Consistent marginals for the XY Kondo necklace

Each cell n ∈ ℤ has two spins ½, with Pauli matrices (Xₙ, Yₙ, Zₙ) and (X′ₙ, Y′ₙ, Z′ₙ), and

H = Σₙ [XₙXₙ₊₁ + YₙYₙ₊₁ + XₙX′ₙ + YₙY′ₙ + ZₙZ′ₙ].

Bound the ground-state energy per cell, e, by requiring a cluster's density matrix to look translation invariant.

Gaps and percentages come from the printed, rounded numbers, unless stated otherwise.

On the consecutive sites 1, 1′, 2, 2′, 3 (written 1…3), sharing each term equally among its copies gives

K = (1/2) (X₁X₂ + X₂X₃ + Y₁Y₂ + Y₂Y₃ + X₁X′₁ + X₂X′₂ + Y₁Y′₁ + Y₂Y′₂ + Z₁Z′₁ + Z₂Z′₂),

whose translates add up to H. The sectors of K begin at −3.37791 for even parity of the number of steps down from all spins up and −3.37791 for odd. So e ≥ −3.3780 (bounds are verified and rounded outwards). Averaged over translations, the true state has the same reduced density matrix (marginal) on sites 1, 1′, 2 and on 2, 2′, 3, and minimizing ⟨K⟩ under that condition raises the bound to −3.2999. To see what matters, each row below requires one more operator to have the same mean on all its copies in the cluster. Each was picked for its gain and simplicity, from up to 13 tried at that step. Any last rows that gained almost nothing are left out.

operator | copies' means in the previous optimal density matrix | e ≥ | part of the full gain so far | lost if only this row is dropped (from unrounded values)
ZₙZ′ₙ | −0.93, −0.73 | −3.3099 | 87% | 44%
XₙXₙ₊₁ | −0.301, −0.358 | −3.3075 | 90% | 0.9%
YₙYₙ₊₁ | −0.303, −0.350 | −3.3058 | 92% | 0.9%
X′ₙXₙ₊₁ | 0.294, 0.301 | −3.3056 | 93% | 2%
ZₙZₙ₊₁ | −0.113, −0.141 | −3.3045 | 94% | 3%
Y′ₙYₙ₊₁ | 0.292, 0.305 | −3.3030 | 96% | 2%

The multipliers of these conditions add terms that cancel between translates. Rounded, they give the certificate

K′ = 0.25 X₁X₂ + 0.75 X₂X₃ + 0.25 Y₁Y₂ + 0.75 Y₂Y₃ + 0.5 X₁X′₁ + 0.5 X₂X′₂ + 0.5 Y₁Y′₁ + 0.5 Y₂Y′₂ − 0.25 Z₁Z′₁ + 1.25 Z₂Z′₂ − 0.25 X′₁X₂ + 0.25 X′₂X₃ + 0.25 Z₁Z₂ − 0.25 Z₂Z₃ − 0.25 Y′₁Y₂ + 0.25 Y′₂Y₃.

The sectors of K′ begin at −3.3077 for even parity and −3.3077 for odd. So e ≥ −3.3077. The last row's −3.3030 uses the multipliers before rounding, and the full −3.2999 uses all the conditions, in separate certificates.

Matrix-product states of bond dimension χ give e ≤ −3.134 (χ = 2) and −3.248 (χ = 4 to 32). The best product state found has −2.000, so the correlation energy is about 1.248. The table's three lower bounds impose no condition, equal means for the terms of H, and equal marginals. The gap from the third to −3.248 is given relative to the correlation energy.

best cluster tried of each length | states | no condition | terms of H | marginals | gap | time
1, 1′, 2 | 8 | −3.494 | −3.494 | −3.494 | 20% | 0.4 s
1…2′ | 16 | −3.494 | −3.494 | −3.494 | 20% | 0.02 s
1…3 | 32 | −3.3780 | −3.305 | −3.2999 | 4.2% | 0.04 s
1…3′ | 64 | −3.370 | −3.3043 | −3.2997 | 4.1% | 0.05 s
1…4 | 128 | −3.336 | −3.268 | −3.264 | 1.3% | 0.1 s
1…4′ | 256 | −3.330 | −3.268 | −3.264 | 1.3% | 0.8 s

Hence −3.264 ≤ e ≤ −3.248. The lower bound comes from the marginals on sites 1…4, by a separate certificate that is not printed. On sites 1…4′, operators outside H close 20% of the gap left at −3.268.

uncertified mean | optimum on 5 spins | on 8 | trial state
XₙXₙ₊₁ | −0.312 | −0.273 | −0.247
YₙYₙ₊₁ | −0.312 | −0.273 | −0.247
XₙX′ₙ | −0.917 | −0.928 | −0.937
YₙY′ₙ | −0.917 | −0.928 | −0.937
ZₙZ′ₙ | −0.842 | −0.862 | −0.881
X′ₙXₙ₊₁ | 0.294 | 0.258 | 0.234
ZₙZₙ₊₁ | −0.100 | −0.086 | −0.080
Y′ₙYₙ₊₁ | 0.294 | 0.258 | 0.234

The optimum has entropy 1.01 bits on sites 1…3 but 1.22 on 1, 1′, 2, a drop that no translation-invariant state can have. On 1…4′ the drop is 0.45 bits.

With coefficient g on O = ZₙZ′ₙ, equal marginals within sites 1…4 and freshly optimized trial states with χ ≤ 16 give:

g | e ≥ | e ≤ | product state | gap | ⟨O⟩ at the optimum | in the trial state
0.25 | −2.674 | −2.634 | −2.000 | 6.3% | −0.682 | −0.728
0.5 | −2.855 | −2.826 | −2.000 | 3.5% | −0.764 | −0.800
1 | −3.264 | −3.248 | −2.000 | 1.3% | −0.862 | −0.881
1.5 | −3.7091 | −3.7004 | −2.0000 | 0.51% | −0.912 | −0.922
2 | −4.1728 | −4.1675 | −2.0833 | 0.25% | −0.940 | −0.945